N-representability conditions along a potential curve: starting from one C=C bond of the molecule C=C=C(C)C

We compare three geometries.
A. The molecule C₅H₈ (SMILES C=C=C(C)C, with its heavy atoms numbered from the left). Bond lengths in Å: C2–C3 1.30.
B. The molecule C₅H₈, with its C2–C3 bond stretched from 1.30 to 1.50 Å.
C. The molecule C₅H₈, with its C2–C3 bond stretched from 1.30 to 1.75 Å.

We keep 4 electrons in 4 localized RHF/6-31G orbitals, and freeze the other 34. Filled in the mean field: 1 = σ(C2–C3), 2 = π(C2–C3). Empty: 3 = π*(C2–C3), 4 = σ*(C2–C3).

H = Σ h_pq E_pq + ½ Σ (pq|rs)(E_pq E_rs − δ_qr E_ps), where E_pq = a_p†a_q + b_p†b_q, and a and b annihilate up and down electrons. Our bounds are for this finite model, defined by these rounded integrals, with h_pq = h_qp, (pq|rs) = (qp|rs) = (rs|pq) and all others zero. All energies are in millihartree. H leaves out the nuclear repulsion and the frozen electrons' energy, which change with the geometry, so only the gaps can be compared between geometries. Each integral is given at A/B/C.
h11 = −2665/−2386/−2102, h22 = −1827/−1676/−1531, h33 = −1501/−1444/−1372, h44 = −1261/−1409/−1457, h14 = −8/−10/−11, h23 = −9/−13/−18
(11|11) = 762/689/613, (11|22) = 524/482/438, (11|33) = 531/495/459, (11|44) = 708/656/587, (22|22) = 461/430/404, (22|33) = 474/447/419, (22|44) = 518/484/452, (33|33) = 512/488/464, (33|44) = 549/519/480, (44|44) = 715/679/633
(12|12) = 69/59/50, (13|13) = 28/28/29, (14|14) = 148/155/153, (23|23) = 138/140/142, (24|24) = 30/27/25, (34|34) = 46/43/37
(11|14) = 9/15/32, (11|23) = 8/13/25, (22|14) = 0/−2/−11, (22|23) = −2/−5/−19, (33|14) = 1/4/18, (33|23) = −1/2/15, (44|14) = −9/−17/−31, (44|23) = −10/−15/−29
(12|13) = 6/8/14, (12|24) = 1/1/−1, (12|34) = 52/46/39, (13|24) = 28/27/24, (13|34) = 4/5/11, (14|23) = 110/113/115, (24|34) = 0/−1/−2

We want one set of conditions that bounds the energy E of the lowest singlet well at all three geometries. Which are needed where? The variational 2-RDM (two-electron reduced density matrix) lower bound, or bootstrap, is a semidefinite program. Its unknowns are the one- and two-body moments (expectation values), and it minimizes ⟨H⟩ under conditions that the true state meets. The moments that it finds, the minimizer, need not be those of any state. They can be taken real, and averaged over spin rotations and the changes of orbitals' signs that leave H unchanged. We start with the sum rules ⟨N⟩ = 4, ⟨E_pq N⟩ = 4⟨E_pq⟩ and ⟨S²⟩ = 0, and with ⟨O†O⟩ ≥ 0 for every O that removes two electrons (the P condition), adds two (Q) or moves one (G). At each step we try further conditions, going on to larger ones, up to a limit, if none gains much. We shortlist them by their results, and from that list keep the cheapest that lowers the largest gap at least two thirds as much as the best.

For orbital 1, say, n1 = E11, m1 = 2 − n1, S1 is its spin, and z1, s1 and d1 project on zero, single and double occupation. Numbers are computed in floating point unless they are called proved. Proved bounds are rounded outwards. Unproved energies and gains can be off by 1 in their last digit, as we round them so that they add up. Working uses the printed numbers, an expectation value given without working uses the unrounded moments, and a 0 may be a small number rounded.

The upper bounds come from trial states. Their main configurations are given as the number of electrons in each orbital, with their weights rounded down.
At A, the lowest singlet eigenvector is at −5848.293, with 2200 96.8%, 2020 2.1%, 1111 0.71%, 0202 0.22%.
At B, the lowest singlet eigenvector is at −5254.373, with 2200 95.0%, 2020 3.2%, 1111 1.1%, 0202 0.45%, 0022 0.04%, 2002 0.03%.
At C, the lowest singlet eigenvector is at −4673.589, with 2200 91.9%, 2020 4.6%, 1111 1.9%, 0202 0.83%, 2110 0.21%, 0022 0.14%.

Step 1. P, Q and G leave gaps of 0.772, 1.470 and 2.808.

We look at A. We show a few of the moments, rounded, in units of 10⁻⁴. We mostly pick ones that differ a lot from the trial state's, or that a test below depends on.
moment | meaning | trial state | minimizer
d3 | π*(C2–C3) doubly occupied | 221 | 240
z2 | π(C2–C3) empty | 221 | 239
m2n3 | holes in π(C2–C3) times electrons in π*(C2–C3) | 950 | 1015
S2·S3 | spin correlation of π(C2–C3) and π*(C2–C3) | −40 | −30
S2·S4 | spin correlation of π(C2–C3) and σ*(C2–C3) | 17 | 22
E32² | a pair from π(C2–C3) to π*(C2–C3) | −2918 | −2981
E31E42 | electrons from σ(C2–C3) to π*(C2–C3) and from π(C2–C3) to σ*(C2–C3) | 111 | 35
Against the trial state, the minimizer changes the terms of H that move no electrons by +1.52. Among the others, it saves most on moving two electrons from σ(C2–C3) and π(C2–C3) to π*(C2–C3) and σ*(C2–C3) (−0.96), then a pair from π(C2–C3) to π*(C2–C3) (−0.86), then a pair from σ(C2–C3) to σ*(C2–C3) (−0.81).

To find the numbered tests, we scan thousands of simple inequalities at the minimizer, and pick a few that it breaks, favouring short ones with a large estimated gain.

(1) The spin of σ*(C2–C3) can couple to π(C2–C3) only while that holds one electron, and S2·S4 is −¾ in a singlet and ¼ in a triplet. So S2·S4 ≤ ¼ s2.
⟨¼ s2 − S2·S4⟩ = ¼(57) − 22 = −7.75, which is impossible. The trial state gives 0.3.

We look at B.
moment | meaning | trial state | minimizer
d3 | π*(C2–C3) doubly occupied | 333 | 366
n3 | electrons in π*(C2–C3) | 784 | 830
m2n3 | holes in π(C2–C3) times electrons in π*(C2–C3) | 1440 | 1561
S3·S4 | spin correlation of π*(C2–C3) and σ*(C2–C3) | −57 | −64
E32² | a pair from π(C2–C3) to π*(C2–C3) | −3548 | −3674
Against the trial state, the minimizer changes the terms of H that move no electrons by +2.77. Among the others, it saves most on moving a pair from π(C2–C3) to π*(C2–C3) (−1.76), then a pair from σ(C2–C3) to σ*(C2–C3) (−1.53), then two electrons from σ(C2–C3) and π(C2–C3) to π*(C2–C3) and σ*(C2–C3) (−1.50).

(2) The spin of π*(C2–C3) can't pair fully with π(C2–C3) and σ*(C2–C3) at once. They have spin j ≤ 1, and its product with a spin ½ is at least −(j + 1)/2. So S3·(S2 + S4) ≥ −s3.
⟨s3 + S2·S3 + S3·S4⟩ = 99 + (−47) + (−64) = −12, which is impossible. The trial state gives 0.2.

We look at C.
moment | meaning | trial state | minimizer
n3 | electrons in π*(C2–C3) | 1185 | 1272
z1 | σ(C2–C3) empty | 103 | 118
m2n3 | holes in π(C2–C3) times electrons in π*(C2–C3) | 2134 | 2339
S1·S2 | spin correlation of σ(C2–C3) and π(C2–C3) | −105 | −129
E41E32 | electrons from σ(C2–C3) to σ*(C2–C3) and from π(C2–C3) to π*(C2–C3) | −2362 | −2515
Against the trial state, the minimizer changes the terms of H that move no electrons by +4.88. Among the others, it saves most on moving two electrons from σ(C2–C3) and π(C2–C3) to π*(C2–C3) and σ*(C2–C3) (−3.74), then a pair from π(C2–C3) to π*(C2–C3) (−2.51), then a pair from σ(C2–C3) to σ*(C2–C3) (−2.33).

(3) The spin of σ(C2–C3) can't pair fully with π(C2–C3) and σ*(C2–C3) at once. They have spin j ≤ 1. So S1·(S2 + S4) ≥ −s1.
⟨s1 + S1·S2 + S1·S4⟩ = 215 + (−129) + (−104) = −18, which is impossible. The trial state gives 2.3.

Erdahl's T2 condition is ⟨O†O + OO†⟩ ≥ 0 for any sum O of products of a creator followed by two annihilators. The three-body terms cancel. T2′ extends T2 by letting each of its two squares add its own single annihilators, on any of the same orbitals, to O. Braces limit O to some orbitals. Three sets in braces give the orbitals for each of O's three factors. Doublet or quartet limits O to that spin. We can ask that a few orbitals have a positive reduced density matrix, with only the electron numbers and spins that the other orbitals can complete. Its higher moments are new unknowns, shared with any other condition on those orbitals.
A condition's cost is its number of Lagrange multipliers: one for an equation or inequality, and r(r + 1)/2 for each spin block with r rows, which makes 424 for P, Q and G. Its gain is the rise in the bound when we add it and solve again.
To search for good orbitals for a type of condition, we estimate the gains of many choices at one geometry, solve with up to three of the most promising, and list the best at that geometry. Other candidates may just take the orbitals of a numbered test. In all we solve with 17 conditions, and list 11.
condition | cost | gain at A | gain at B | gain at C | largest gap
(2) alone | 1 | 0.031 | 0.073 | 0.082 | 2.726
(3) alone | 1 | 0.015 | 0.037 | 0.061 | 2.747
(2) for every choice of orbitals | 12 | 0.086 | 0.164 | 0.109 | 2.699
density matrix of {2,4} | 15 | 0.056 | 0.082 | 0.068 | 2.740
T2′ on {3}†{1}{3} | 22 | 0.003 | 0.003 | 0.006 | 2.802
T2′ on {2}†{2}{4} | 22 | 0.002 | 0.002 | 0.003 | 2.805
doublet T2 on {3,4}†{2}{3,4} | 36 | 0.168 | 0.226 | 0.245 | 2.563
T2 on {3,4}†{2}{2,3,4} | 65 | 0.231 | 0.397 | 0.653 | 2.155
density matrix of {1,2,3} | 78 | 0.308 | 0.557 | 1.027 | 1.781
density matrix of {1,2,4} | 78 | 0.319 | 0.522 | 0.723 | 2.085
T2′ on {1,3} | 81 | 0.027 | 0.066 | 0.077 | 2.731
We keep the density matrix of {1,2,3}, and the gaps become 0.464, 0.913 and 1.781.

Step 2. The largest gap is at C.
moment | meaning | trial state | minimizer
m2n3 | holes in π(C2–C3) times electrons in π*(C2–C3) | 2134 | 2256
S1·S2 | spin correlation of σ(C2–C3) and π(C2–C3) | −105 | −71
S3·S4 | spin correlation of π*(C2–C3) and σ*(C2–C3) | −105 | −71
E41² | a pair from σ(C2–C3) to σ*(C2–C3) | −1923 | −2105
E42E13 | electrons from π(C2–C3) to σ*(C2–C3) and from π*(C2–C3) to σ(C2–C3) | 5 | −66

(4) This tests the amplitude for moving two electrons from π(C2–C3) and π*(C2–C3) to σ(C2–C3) and σ*(C2–C3) with the T2′ operators u = E42a3, v = E31a3 and w = m2a1, writing (u,v) for ⟨u†v + vu†⟩.
(u,u) = ⟨n3 − ½ m2n3 + ½ m2n4 − ½ n3n4 − 2 S2·S4⟩ = 1224 − ½(2256) + ½(308) − ½(286) − 2(37) = 33
(v,v) = ⟨n3 − d3 − 2 S1·S3⟩ = 1224 − 526 − 2(37) = 624
(w,w) = ⟨m2 + 2 z2⟩ = 1226 + 2(527) = 2280
(u,v) = ⟨E42E13⟩ = −66
(u,w) = ⟨½ E42E13⟩ = ½(−66) = −33
(v,w) = ⟨−½ m2n3⟩ = −½(2256) = −1128
For O = 5u + 4v + 2w, (O,O) = 25(33) + 16(624) + 4(2280) + 40(−66) + 20(−33) + 16(−1128) = −1419, which is impossible. The trial state gives 2305.

T1 is like T2, but for products of three annihilators.
We solve with 12 conditions, and list 7.
condition | cost | gain at A | gain at B | gain at C | largest gap
(4) with any coefficients | 6 | 0.003 | 0.009 | 0.023 | 1.758
(4) for every choice of orbitals | 24 | 0.002 | 0.008 | 0.022 | 1.759
density matrix of {1,2,4} | 78 | 0.152 | 0.185 | 0.145 | 1.636
T2′ on {1,2} | 81 | 0.000 | 0.000 | 0.000 | 1.781
quartet T2 on {2,3,4}†{1,2,4}{2,3,4} | 171 | 0.274 | 0.492 | 0.873 | 0.908
all of T1 | 220 | 0.286 | 0.512 | 0.912 | 0.869
T2′ on {2,3,4}†{3}{1,2} | 231 | 0.174 | 0.285 | 0.444 | 1.337
We keep quartet T2 on {2,3,4}†{1,2,4}{2,3,4}, and the gaps become 0.190, 0.421 and 0.908.

Step 3. The largest gap is at C.
moment | meaning | trial state | minimizer
m1 | holes in σ(C2–C3) | 411 | 429
n4 | electrons in σ*(C2–C3) | 416 | 435
S1·S4 | spin correlation of σ(C2–C3) and σ*(C2–C3) | −99 | −112
E41² | a pair from σ(C2–C3) to σ*(C2–C3) | −1923 | −1979
E31E42 | electrons from σ(C2–C3) to π*(C2–C3) and from π(C2–C3) to σ*(C2–C3) | −110 | 36

We solve with 16 conditions, and list 8.
condition | cost | gain at A | gain at B | gain at C | largest gap
density matrix of {1,3,4} | 78 | 0.018 | 0.021 | 0.024 | 0.884
T2′ on {1,2} | 81 | 0.000 | 0.000 | 0.000 | 0.908
quartet T2 on {1,2,4}†{1,3,4}{2,3,4} | 171 | 0.010 | 0.019 | 0.036 | 0.872
all of T1 | 220 | 0.012 | 0.020 | 0.039 | 0.869
T2 on {1,2,3,4}†{2,3}{3,4} | 484 | 0.000 | 0.000 | 0.003 | 0.905
T2′ on {1,2,3} | 606 | 0.000 | 0.000 | 0.000 | 0.908
T2 on {1,2,4}†{1,2,4}{1,2,3,4} | 1206 | 0.076 | 0.136 | 0.219 | 0.689
T2′ on {1,2,3,4}†{1,3}{1,2,3,4} | 1806 | 0.176 | 0.328 | 0.545 | 0.363
We keep T2′ on {1,2,3,4}†{1,3}{1,2,3,4}, and the gaps become 0.014, 0.093 and 0.363.

Step 4. The largest gap is at C.
moment | meaning | trial state | minimizer
m1 | holes in σ(C2–C3) | 411 | 425
n4 | electrons in σ*(C2–C3) | 416 | 428
m1n4 | holes in σ(C2–C3) times electrons in σ*(C2–C3) | 601 | 622
E41² | a pair from σ(C2–C3) to σ*(C2–C3) | −1923 | −1959
E41E32 | electrons from σ(C2–C3) to σ*(C2–C3) and from π(C2–C3) to π*(C2–C3) | −2362 | −2400

We solve with 6 conditions, and list 3.
condition | cost | gain at A | gain at B | gain at C | largest gap
density matrix of {2,3,4} | 78 | 0.001 | 0.001 | 0.006 | 0.357
doublet T2 on {1,3,4}†{1,2,4}{1,2,3,4} | 1035 | 0.000 | 0.000 | 0.008 | 0.355
all of T2′ | 2928 | 0.013 | 0.046 | 0.131 | 0.232
We keep all of T2′, and the gaps become 0.001, 0.047 and 0.232.

The non-parallelity error, the largest gap less the smallest, has gone from 2.036 to 0.231. For comparison, P, Q and G would leave 0.209, 0.452 and 0.954 with all of T1 at a cost of 220.

For the conditions that we kept, the Lagrange multipliers write H as a constant plus terms with nonnegative expectation values (a sum-of-squares certificate, too long to print). Rounding them and the trial states, checking in exact arithmetic and rounding the result outwards proves −5848.295 ≤ E(A) ≤ −5848.293, −5254.420 ≤ E(B) ≤ −5254.373 and −4673.821 ≤ E(C) ≤ −4673.589.
Evaluating the certificate in the trial state shows where the remaining gap at C is, rounded so as to add up: 0.146 in G and 0.086 in all of T2′. The other conditions have under 0.001 each.